Testing a local energy checked on a grid for a hindered plane rotor

(a) A plane rotor has H = −d²/dθ² + V with V = −(1/4) cos θ − (1/2) cos 3θ, on 2π-periodic functions and in units of its rotational constant. E₀ is its lowest energy. The ground state has no node, so work among states even in θ. With c = cos θ ∈ [−1, 1], V = 5c/4 − 2c³. Let C be the least value of Hξ/ξ at c = −1, 0 and 1, where ξ > 0 has −ξ′/ξ = (3c²/4) sin θ. Prove or refute the claim E₀ ≥ C.
(b) As in (a), with V = −(1/4) cos θ − 4 cos 3θ (which becomes 47c/4 − 16c³) and −ξ′/ξ = 4c² sin θ.

Bounds are rounded outwards (lower ones down, upper ones up). Gaps and percentages come from the rounded numbers as printed.

(a) The local energy is 5c/4 − 2c³ + (9c³/4 − 3c/2) − (9c⁴/16 − 9c⁶/16) = 9c⁶/16 − 9c⁴/16 + c³/4 − c/4, with the values
  c = −1: 9/16 − 9/16 − 1/4 + 1/4 = 0
  c = 0: 0
  c = 1: 9/16 − 9/16 + 1/4 − 1/4 = 0
so C = 0. But at c = 1/2 it is 9/1024 − 9/256 + 1/32 − 1/8 = −123/1024, which is lower, so Barta's inequality with ξ does not give C.

Take ψ = 1 + c/4, so that ψ′ = −(1/4) sin θ. Averaging over the normalized measure, ⟨cⁿ⁺²⟩/⟨cⁿ⟩ = (n + 1)/(n + 2) and odd moments vanish, so ⟨c²⟩ = 1/2 and ⟨c⁴⟩ = 3/8. Then
  norm = ⟨c²/16 + c/2 + 1⟩ = 1/32 + 1 = 33/32
  kinetic = ⟨−c²/16 + 1/16⟩ = −1/32 + 1/16 = 1/32
  potential = ⟨−c⁵/8 − c⁴ − 123c³/64 + 5c²/8 + 5c/4⟩ = −3/8 + 5/16 = −1/16
and E₀ ≤ (1/32 − 1/16)/(33/32) = −1/33 < −0.030. That is less than C, so the claim is false.

A valid lower bound. For real W(θ), integrating ‖ψ′ + Wψ‖² by parts gives H = A†A + U, with A = d/dθ + W and U = V + W′ − W². As A†A ≥ 0, E₀ ≥ inf U, and a number lies under U if the difference can be written with no negative term. With W = (bc² + a) sin θ, U = b²c⁶ + (2ab − b²)c⁴ + (3b − 2)c³ + (a² − 2ab)c² + (a − 2b + 5/4)c − a², and inf U is largest near a = 0.0789 and b = 0.628. For W = (2c²/3 + 1/12) sin θ,
  W′ = 2c³ − 5c/4 and W² = −4c⁶/9 + c⁴/3 + 5c²/48 + 1/144
  U = 4c⁶/9 − c⁴/3 − 5c²/48 − 1/144
  U + 3/32 = 4c⁶/9 − c⁴/3 − 5c²/48 + 25/288 = (c² − 5/8)²(4c²/9 + 2/9) ≥ 0
so E₀ ≥ −3/32 > −0.094.

So −0.094 ≤ E₀ ≤ −0.030, a gap of 9.1% of the zero-point energy (0.705). Numerically (uncertified) E₀ ≈ −0.0451. On the same scale the lower bound misses it by 6.9%, and the upper by 2.1%. C = 0 lies above the numerical E₀ by 6.4% of that scale.

(b) The local energy is 47c/4 − 16c³ + (12c³ − 8c) − (16c⁴ − 16c⁶) = 16c⁶ − 16c⁴ − 4c³ + 15c/4, with the values
  c = −1: 16 − 16 + 4 − 15/4 = 1/4
  c = 0: 0
  c = 1: 16 − 16 − 4 + 15/4 = −1/4
so C = −1/4 = −0.25. But at c = −1/2 it is 1/4 − 1 + 1/2 − 15/8 = −17/8, which is lower, so Barta's inequality with ξ does not give C.

Take ψ = 1 − c + c²/2 + 2c³, so that ψ′ = (−6c² − c + 1) sin θ. Averaging over the normalized measure, ⟨cⁿ⁺²⟩/⟨cⁿ⟩ = (n + 1)/(n + 2) and odd moments vanish, so ⟨c²⟩ = 1/2, ⟨c⁴⟩ = 3/8, ⟨c⁶⟩ = 5/16 and ⟨c⁸⟩ = 35/128. Then
  norm = ⟨4c⁶ + 2c⁵ − 15c⁴/4 + 3c³ + 2c² − 2c + 1⟩ = 5/4 − 45/32 + 1 + 1 = 59/32
  kinetic = ⟨−36c⁶ − 12c⁵ + 47c⁴ + 14c³ − 12c² − 2c + 1⟩ = −45/4 + 141/8 − 6 + 1 = 11/8
  potential = ⟨−64c⁹ − 32c⁸ + 107c⁷ − 49c⁶/2 − 1217c⁵/16 + 269c⁴/4 + 15c³/2 − 47c²/2 + 47c/4⟩ = −35/4 − 245/32 + 807/32 − 47/4 = −47/16
and E₀ ≤ (11/8 − 47/16)/(59/32) = −50/59 < −0.847. That is less than C, so the claim is false.

A valid lower bound. With W = ac² sin θ, U = a²c⁶ − a²c⁴ + (3a − 16)c³ + (47/4 − 2a)c, and inf U is largest near a = 2.72. For W = 3c² sin θ,
  W′ = 9c³ − 6c and W² = 9c⁴ − 9c⁶
  U = 9c⁶ − 9c⁴ − 7c³ + 23c/4
  U + 17/6 = 9c⁶ − 9c⁴ − 7c³ + 23c/4 + 17/6 = (c + 2/3)²[9(c² − 2c/3 − 1/3)² + 5(c − 29/30)² + 1227/2240] + (1/448)(c − 50/9)² ≥ 0
so E₀ ≥ −17/6 > −2.834.

So −2.834 ≤ E₀ ≤ −0.847, a gap of 59% of the zero-point energy (3.37). Numerically (uncertified) E₀ ≈ −0.8767. On the same scale the lower bound misses it by 58%, and the upper by 0.88%. C = −0.25 lies above the numerical E₀ by 19% of that scale.